Young-diagram inequalities for an SU(4) strip with three sites, one square and one pentagon per cell

For each n ∈ ℤ, the sites aₙ, bₙ and cₙ have four states (colours), P swaps two sites, and

H = Σₙ [P(aₙ, bₙ) + P(aₙ, bₙ₊₁) + P(bₙ, aₙ₊₁) + P(bₙ, cₙ₊₁) + P(cₙ, aₙ₊₂)].

Bound the ground-state energy per cell, e, in exact rationals.

Bounds are rounded outwards (lower ones down, upper ones up), but values after ≈ are rounded to the nearest. The gap and percentages come from the printed bounds.

Averaged over n, let x = ⟨P(aₙ, bₙ)⟩, y = ⟨P(aₙ, bₙ₊₁)⟩, z = ⟨P(bₙ, aₙ₊₁)⟩ and u = ⟨P(bₙ, cₙ₊₁) + P(cₙ, aₙ₊₂)⟩/2, so that e = x + y + z + 2u. A block here is two groups of sites, with one coupling inside each and one between them. The sum P(A) of all swaps in a group equals Σ(column − row) over the boxes of its Young diagram, which has at most four rows and is written by row lengths. The swaps across are P(A; B) = P(A ∪ B) − P(A) − P(B), and α⊗β → γ gives the diagrams of A, B and A ∪ B. A block's lowest level, averaged over its images under the lattice's symmetries, is a linear inequality on the means, and a linear program combines these.

Single bonds give x ≥ −1, y ≥ −1, z ≥ −1 and u ≥ −1, so e ≥ −1 − 1 − 1 − 2 = −5. Such blocks of three or four gain nothing in x, y, z and u alone.

Blocks of five sites:
- P(a₁, a₂, a₃, c₃; b₂) is least for [211]⊗[1] → [2111], at −5 + 2 = −3, so x + y + z + u ≥ −3 (the last optimum had −4).
Then e = (x + y + z + u) + u ≥ −3 − 1 = −4. An optimal point is x = −1, y = −1, z = 0, u = −1. Such blocks of six gain nothing in x, y, z and u alone.

Bring in the uncoupled p = ⟨P(aₙ, cₙ) + P(cₙ, bₙ₊₁)⟩/2, q = ⟨P(aₙ, aₙ₊₁) + P(bₙ, bₙ₊₁)⟩/2, r = ⟨P(aₙ, cₙ₊₁) + P(cₙ, bₙ₊₂)⟩/2 and t = ⟨P(aₙ, cₙ₊₂) + P(cₙ, bₙ₊₃)⟩/2, which must cancel in the end:
- P(a₁, c₁, a₂, a₃, c₃; b₂) is least for [221]⊗[1] → [2211], at −5 + 2 = −3, tied with [311]⊗[1] → [3111], so x + y + z + u + p ≥ −3.
- P(a₁, b₁, a₂, a₃, c₃; b₂) is least for [221]⊗[1] → [2211], at −5 + 2 = −3, tied with [311]⊗[1] → [3111], so x + y + z + u + q ≥ −3.
- 2P(b₁, b₂, c₃; a₁, a₂) − P(a₁, a₂) is least for [111]⊗[2] → [2111], at 2(−5 + 3 − 1) − 1 = −7, tied with [21]⊗[11] → [2111] and [21]⊗[2] → [221], so 4x + 2y + 2z − q + 2r + 2t ≥ −7.
- 3P(a₁, a₂, c₃; b₂) − P(a₁, a₂, c₃) is least for [111]⊗[1] → [1111], at 3(−6 + 3) − (−3) = −6, tied with [21]⊗[1] → [211] and [3]⊗[1] → [31], so 3x + 3y + 3u − q − r − t ≥ −6.
- 2P(a₂, c₂; b₁) − P(a₂, c₂) is least for [11]⊗[1] → [111], at 2(−3 + 1) − (−1) = −3, tied with [2]⊗[1] → [21], so 2z + 2u − p ≥ −3.
Then e = (4/17)(x + y + z + u + p) + (3/17)(x + y + z + u + q) + (1/17)(4x + 2y + 2z − q + 2r + 2t) + (2/17)(3x + 3y + 3u − q − r − t) + (2/17)y + (4/17)(2z + 2u − p) + (13/17)u ≥ −12/17 − 9/17 − 7/17 − 12/17 − 2/17 − 12/17 − 13/17 = −67/17 ≈ −3.9412. An optimal point is x = −7/17, y = −1, z = −9/17, u = −1, p = −1/17, q = −1/17, r = −3/17, t = −1.

All two-group blocks of up to six among nine consecutive sites (ordered a₁, b₁, c₁, a₂, …), with 16 unknowns, give e ≥ −3.8397 from 14 inequalities, a separate certificate that is not printed. The uncoupled p, q, r and t were picked with hindsight, by trying subsets of the means in this program's certificate.

From above, take products of antisymmetrized blocks. A swap is −1 inside one, and between blocks its mean is the chance of equal colours. Periods of 1, 2, 3 and 4 cells were searched.
- Single sites, repeated every cell: give colour 1 to a₁, colour 2 to b₁ and colour 3 to c₁. Then x = 0, y = 0, z = 0 and u = 0, so e ≤ 0.
- Pairs, repeated every two cells: antisymmetrize a₁b₁ in colours {1, 2}, b₂c₃ in colours {3, 4} and c₂a₄ in colours {3, 4}. Then x = (−1 + 1/2)/2 = −1/4, y = 0, z = 0 and u = (2×0 − 2×1)/4 = −1/2, so e ≤ −5/4 = −1.25.
- Up to four sites, repeated every four cells: antisymmetrize a₁b₁a₂c₂ in a singlet, c₁b₂a₃c₃ in a singlet and b₃a₄b₄c₄ in a singlet. Then x = (−2×1 + 2×1/4)/4 = −3/8, y = 1/4, z = (−3×1 + 1/4)/4 = −11/16 and u = (−4×1 + 4×1/4)/8 = −3/8, so e ≤ −25/16 = −1.5625.

Numerically, weighted clusters of 8 sites certify e ≥ −3.914 (0.3 s for the best cluster tried), and a matrix-product state of bond dimension 32 certifies e ≤ −2.091 (29 s). The gap between the rational bounds −3.8397 (from all two-group blocks) and −25/16 is 2.28, about 68% of the best upper bound's depth below the infinite-temperature energy of 1.25.

The matrix-product state has x = −0.491, y = −0.319, z = −0.392, u = −0.445, p = 0.282, q = 0.116, r = 0.207 and t = 0.185 (uncertified).

With coupling J on the u bonds, e = x + y + z + 2Ju. Leaving out the uncoupled pairs, the inequalities above give:

J | optimal x, y, z, u | e ≥
0 to 1/2 | −1, −1, −1, 0 | −3
1/2 to 4 | −1, −1, 0, −1 | −2 − 2J